The order of the low levels of two electrons on two charges 5/4 at R = 1.5 bohr

Two electrons move in the continuum around fixed point charges: X(1) and X(2) are a distance R apart, where R = 1.5. In atomic units Ĥ = h₁ + h₂ + 1/r₁₂, with h = −∇²/2 − (5/4)/r_X(1) − (5/4)/r_X(2). Energies omit the Coulomb energy among the centres, (25/16)/1.5 ≈ 1.042. The point group is D∞h, of whose rotations about the z axis only multiples of 45° are used to sort the states. Levels are numbered 1¹Σg⁺, 2¹Σg⁺, … in each sector. How much of their order can be proved?

Bounds are rounded outwards (lower ones down, upper ones up). Gaps come from the printed numbers.

The states of h below −0.155 are counted by the eigenvalues above 1 of its Birman–Schwinger kernel. Expanding that in 1300 Sturmians, with a bound on the rest, shows that eigenvalue number 31 is at most 0.935, so there are only 30: 6×σg + 4×σu + 4×πu + 2×πg + 2×δg + δu + φu. Gaussian orbitals |i⟩ approximate those, and σu + πg + πu + 2×σg more allow for correlation. Bounds on their residuals prove h ≥ Σ eᵢ|i⟩⟨i| − 0.155(1 − P), where P projects on all 37. These are the main ones used below, with their radius about the centre of charge and their e:

orbital | √⟨r²⟩ | e
1σg | 1.20 | −1.7737
1σu | 1.75 | −1.0288
1πu | 2.55 | −0.6789
2σg | 3.51 | −0.5739
2σu | 4.7 | −0.3980

Without repulsion a configuration has its bare energy, the sum of its e. A state with an electron outside P is only known to lie above −1.7737 − 0.155 = −1.9287, a ceiling on every bound from these orbitals. Bazley's projection restores part of the repulsion: by Cauchy–Schwarz, 1/r₁₂ is at least the operator that is (Q r₁₂ Q)⁻¹ on a set Q of configurations and 0 elsewhere, so that replacement lowers every level. Here Q holds all 1369 products, and the true Ĥ in the same space gives upper bounds (23 s). Each gap is relative to the level's distance below the one-electron ion at −1.774.

level | leading configuration (uncertified) | its bare energy | lower | upper | gap
1¹Σg⁺ | (1σg)² 94% | −1.7737 − 1.7737 = −3.5474 | −2.822 | −2.786 | 3.6%
1³Σu⁺ | 1σg 1σu 96% | −1.7737 − 1.0288 = −2.8025 | −2.327 | −2.317 | 1.8%
1¹Σu⁺ | 1σg 1σu 70% | −1.7737 − 1.0288 = −2.8025 | −2.139 | −2.107 | 9.6%
1³Πu | 1σg 1πu 87% | −1.7737 − 0.6789 = −2.4526 | −2.071 | −2.063 | 2.8%
1³Σg⁺ | 1σg 2σg 88% | −1.7737 − 0.5739 = −2.3476 | −2.051 | −2.047 | 1.5%
1¹Πu | 1σg 1πu 72% | −1.7737 − 0.6789 = −2.4526 | −2.038 | −2.026 | 4.8%
2¹Σg⁺ | 1σg 2σg 73% | −1.7737 − 0.5739 = −2.3476 | −2.025 | −2.015 | 4.1%
2³Σu⁺ | 1σg 2σu 72% | −1.7737 − 0.3980 = −2.1717 | −1.945 | −1.940 | 3.0%

The same calculation puts every other level at −1.929 or above, so exactly 3·1 + 1·2 + 3·3 + 1·6 = 20 states lie lower, counting each level's spin and spatial degeneracy. The proved order is 1¹Σg⁺ < 1³Σu⁺ < 1¹Σu⁺ < 1³Πu < 1³Σg⁺ < 1¹Πu < 2¹Σg⁺ < 2³Σu⁺. Repulsion puts 1³Σg⁺ below 1¹Πu, although 1σg 2σg starts 0.1050 above 1σg 1πu.

Separate Temple–Lehmann bounds with correlated Gaussians narrow 1¹Σg⁺ to [−2.79110751, −2.79110478], 1³Σu⁺ to [−2.31931935, −2.31930994] and 1¹Σu⁺ to [−2.11368149, −2.11367415].

Where one configuration makes up at least half of both a triplet and a singlet of the same symmetry, the best of these enclosures test Hund's rule. The means are those of the pure configuration in each spin:

configuration | levels | ⟨r₁₂⟩ | ⟨1/r₁₂⟩ | singlet − triplet | lower level
1σg 1σu | 1³Σu⁺, 1¹Σu⁺ | 2.26, 1.59 | 0.512, 0.865 | [0.20562845, 0.20564520] | triplet
1σg 1πu | 1³Πu, 1¹Πu | 2.73, 2.46 | 0.433, 0.533 | [0.025, 0.045] | triplet
1σg 2σg | 1³Σg⁺, 2¹Σg⁺ | 3.49, 3.42 | 0.333, 0.401 | [0.022, 0.036] | triplet